A pentagon in the magnetic field B = 8

The vertices are (0, 0), (1, 0), (2, 2), (1, 2) and (0, 1). Bound the lowest eigenvalue λ₁ of the continuum (−i∇ − A)², with curl A = B and hard walls.

Bounds, including that on |A|, are rounded outwards (lower ones down, upper ones up). Percentages come from the printed bounds.

The flux is 8×2.5/2π = 3.18 quanta. Take A = B(0.2x − 0.5y + 0.3, 0.5x − 0.2y − 0.3).

corner | A/B | squared
(0, 0) | (0.3, −0.3) | 0.18
(1, 0) | (0.5, 0.2) | 0.29
(2, 2) | (−0.3, 0.3) | 0.18
(1, 2) | (−0.5, −0.2) | 0.29
(0, 1) | (−0.2, −0.5) | 0.29

So |A| ≤ 0.539B, and by the triangle inequality no √λₙ moves faster than 0.539 per unit of B. If the bound so carried for level n exceeds Ritz value n − 1, Lehmann–Goerisch restores tight lower bounds below n. Each step thus spends at least one level. At B = 0, where Lehmann–Goerisch starts the chain from Liu's bound on a higher level, 9.3404 ≤ λ₁ ≤ 9.3406. Each row carries one bound to the next field, checks it against the Ritz value below it, and encloses λ₁ there.

at the old B | new B | carried bound | Ritz | λ₁
λ₂₀ ≥ 129.7 | 0.9 | (√129.7 − 0.4851)² ≥ 118.8 | λ₁₉ ≤ 117.0 | 9.367 to 9.368
λ₁₈ ≥ 114.5 | 1.2 | (√114.5 − 0.1617)² ≥ 111.0 | λ₁₇ ≤ 110.0 | 9.389 to 9.390
λ₁₇ ≥ 108.8 | 1.4 | (√108.8 − 0.1078)² ≥ 106.5 | λ₁₆ ≤ 105.2 | 9.406 to 9.407
λ₁₆ ≥ 104.3 | 2 | (√104.3 − 0.3234)² ≥ 97.79 | λ₁₅ ≤ 96.85 | 9.475 to 9.476
λ₁₅ ≥ 96.11 | 2.2 | (√96.11 − 0.1078)² ≥ 94.00 | λ₁₄ ≤ 92.91 | 9.503 to 9.504
λ₁₄ ≥ 92.39 | 2.7 | (√92.39 − 0.2695)² ≥ 87.28 | λ₁₃ ≤ 86.49 | 9.585 to 9.586
λ₁₃ ≥ 85.94 | 3.1 | (√85.94 − 0.2156)² ≥ 81.98 | λ₁₂ ≤ 81.42 | 9.663 to 9.664
λ₁₂ ≥ 81.05 | 3.85 | (√81.05 − 0.40425)² ≥ 73.93 | λ₁₁ ≤ 73.22 | 9.837 to 9.838
λ₁₁ ≥ 72.87 | 4.45 | (√72.87 − 0.3234)² ≥ 67.45 | λ₁₀ ≤ 66.88 | 10.00 to 10.01
λ₁₀ ≥ 66.69 | 4.7 | (√66.69 − 0.13475)² ≥ 64.50 | λ₉ ≤ 64.23 | 10.07 to 10.08
λ₉ ≥ 63.67 | 5.4 | (√63.67 − 0.3773)² ≥ 57.79 | λ₈ ≤ 57.51 | 10.31 to 10.32
λ₈ ≥ 57.08 | 6.6 | (√57.08 − 0.6468)² ≥ 47.72 | λ₇ ≤ 47.53 | 10.77 to 10.78
λ₇ ≥ 47.23 | 6.75 | (√47.23 − 0.08085)² ≥ 46.12 | λ₆ ≤ 45.75 | 10.84 to 10.85
λ₆ ≥ 45.64 | 7.95 | (√45.64 − 0.6468)² ≥ 37.31 | λ₅ ≤ 37.05 | 11.40 to 11.41
λ₅ ≥ 36.99 | 8 | (√36.99 − 0.02695)² ≥ 36.66 | λ₄ ≤ 33.17 | 11.4295 to 11.4298

After 15 steps with 516 quintic functions (2.2 s), 11.4295 ≤ λ₁ ≤ 11.4298, a width of 0.014% of the magnetic shift, which is about 11.4298 − 9.3404 = 2.0894. Also 16.43 ≤ λ₂ ≤ 16.44 and 23.62 ≤ λ₃ ≤ 23.63. The Landau bound λ₁ ≥ B reaches 70% of λ₁, and the diamagnetic bound, which is the field-free 9.3404, reaches 82%. Uncertified, the field-free state has the position covariance C ≈ [0.0749, 0.0419; 0.0419, 0.108], so its shift B² det C/tr C ≈ 2.22 in the best linear gauge is 1.06 times the true one.